³²Al in Elliott's model with spin–orbit coupling and pairing: Casimir bounds

³²Al is modelled as five protons and eleven neutrons in the sd shell, a finite basis of six oscillator orbitals, outside ¹⁶O. In MeV,
H = −0.05 Q·Q − 0.5 Σl·s − 0.2 P,
where Q = Σ √(16π/5) r²Y₂ is Elliott's quadrupole operator within the shell (oscillator length 1), Σl·s is the spin–orbit coupling, and P is isovector pairing, which has the eigenvalue 6 on one fully coherent L = S = 0 pair. Bound the ground-state energy E.

After allowing for any numerical error, bounds are rounded outwards (lower ones down, upper ones up). Gaps come from the printed numbers.

E is at least the sum of the terms' separate minima, which group theory bounds. Q·Q = 4C − 3L(L + 1) ≤ 4C, with the SU(3) Casimir C = λ² + μ² + λμ + 3λ + 3μ. The orbital symmetry is a Young diagram of 16 boxes, with at most four columns (for the four spin–isospin states), the first two holding at least 11. Its greatest C comes from giving its rows to orbitals (n_z, n_x, n_y) in an extreme order, with λ = Σ(n_z − n_x) and μ = Σ(n_x − n_y). For [4 4 3 2 2 1],
4·(2,0,0) + 4·(1,1,0) + 3·(0,2,0) + 2·(1,0,1) + 2·(0,1,1) + (0,0,2) = (14, 12, 6), so (λ, μ) = (2, 6) and C = 76.
Another order gives 4·(2,0,0) + 4·(1,1,0) + 3·(1,0,1) + 2·(0,2,0) + 2·(0,1,1) + (0,0,2) = (15, 10, 7), so (λ, μ) = (5, 3) and C = 73.
The six diagrams are:
diagram | quanta | (λ, μ) | C | −0.2 C
[4 4 3 2 2 1] | (14, 12, 6) | (2, 6) | 76 | −15.2
[4 3 3 3 2 1] | 4·(2,0,0) + 3·(1,1,0) + 3·(1,0,1) + 3·(0,2,0) + 2·(0,1,1) + (0,0,2) = (14, 11, 7) | (3, 4) | 58 | −11.6
[4 4 2 2 2 2] | 4·(2,0,0) + 4·(1,1,0) + 2·(1,0,1) + 2·(0,2,0) + 2·(0,1,1) + 2·(0,0,2) = (14, 10, 8) | (4, 2) | 46 | −9.2
[4 3 3 2 2 2] | 4·(2,0,0) + 3·(1,1,0) + 3·(1,0,1) + 2·(0,2,0) + 2·(0,1,1) + 2·(0,0,2) = (14, 9, 9) | (5, 0) | 40 | −8
[3 3 3 3 3 1] | 3·(2,0,0) + 3·(1,1,0) + 3·(1,0,1) + 3·(0,2,0) + 3·(0,1,1) + (0,0,2) = (12, 12, 8) | (0, 4) | 28 | −5.6
[3 3 3 3 2 2] | 3·(2,0,0) + 3·(1,1,0) + 3·(1,0,1) + 3·(0,2,0) + 2·(0,1,1) + 2·(0,0,2) = (12, 11, 9) | (1, 2) | 16 | −3.2

Next, l·s is 1 in d5/2, 0 in s1/2 and −3/2 in d3/2. Filling in that order with protons and with neutrons, Σl·s ≤ [5·1] + [6·1 + 2·0 + 3·(−3/2)] = 13/2. The SO(5) quasi-spin Casimir gives P = (16 − v)(14 − v)/8 + [t(t + 1) − T(T + 1)]/2, when v nucleons of isospin t are unpaired. For T ≥ 3, its greatest values are 18 at (v, t, T) = (0, 0, 4), 16 at (2, 1, 3), 15 at (2, 0, 3), 12 at (2, 1, 4) and 12 at (4, 2, 3). Together, E ≥ −15.2 − 0.5·(13/2) − 0.2·18 = −22.05 MeV.

The density-matrix conditions DQG (⟨O†O⟩ ≥ 0 for O quadratic in the nucleon operators) and T1, T2 (⟨O†O + OO†⟩ ≥ 0 for cubic O), averaged over isospin with ⟨T²⟩ ≥ 12, treat the terms together. The caps Q·Q ≤ 304, Σl·s ≤ 13/2 and P ≤ 18 can be added to them. Gaps to the best upper bound are shares of the quadrupole energy's cap, 15.2 MeV, and the relaxations' means are uncertified.
method | bound | gap | ⟨Q·Q⟩ | ⟨Σl·s⟩ | ⟨P⟩ | time
separate minima | ≥ −22.05 | 30% | – | – | – | –
DQG | ≥ −30.00 | 82% | 511.84 | 0.00 | 21.99 | 60 ms
DQG, caps | ≥ −21.40 | 26% | 304.00 | 5.19 | 18.00 | 90 ms
DQG, T1, T2 | ≥ −24.08 | 43% | 403.18 | 0.91 | 17.28 | 0.7 s
DQG, T1, T2, caps | ≥ −20.97 | 23% | 304.00 | 4.33 | 18.00 | 0.7 s
Hartree–Fock | ≤ −15.32 | – | 257.38 | 1.12 | 9.50 | 0.5 s
diagonalization | ≤ −17.52 | – | 297.61 | 0.84 | 11.12 | 0.2 s

The DQG optimum exceeds Q·Q's cap by 207.84 and P's cap by 3.99. Adding one cap alone raises its bound to −21.43 for Q·Q and −29.21 for P, and the other changes nothing to these digits. With T1 and T2, the optimum exceeds Q·Q's cap by 99.18. Bounding only the mean of T² admits states of lower isospin, for which these caps needn't hold. In the best trial state, the terms fall short of their caps by 0.05·(304 − 297.61) ≈ 0.32 MeV (Q·Q), 0.5·(6.5 − 0.84) ≈ 2.83 MeV (Σl·s) and 0.2·(18 − 11.12) ≈ 1.38 MeV (P). In all, −20.97 ≤ E ≤ −17.52 MeV, with the lower bound from the row for DQG, T1, T2 and caps, whose own certificate isn't printed. Since no other term can pass its cap, the ground state has ⟨Q·Q⟩ ≥ (17.52 − 0.5·(13/2) − 0.2·18)/0.05 ≥ 213.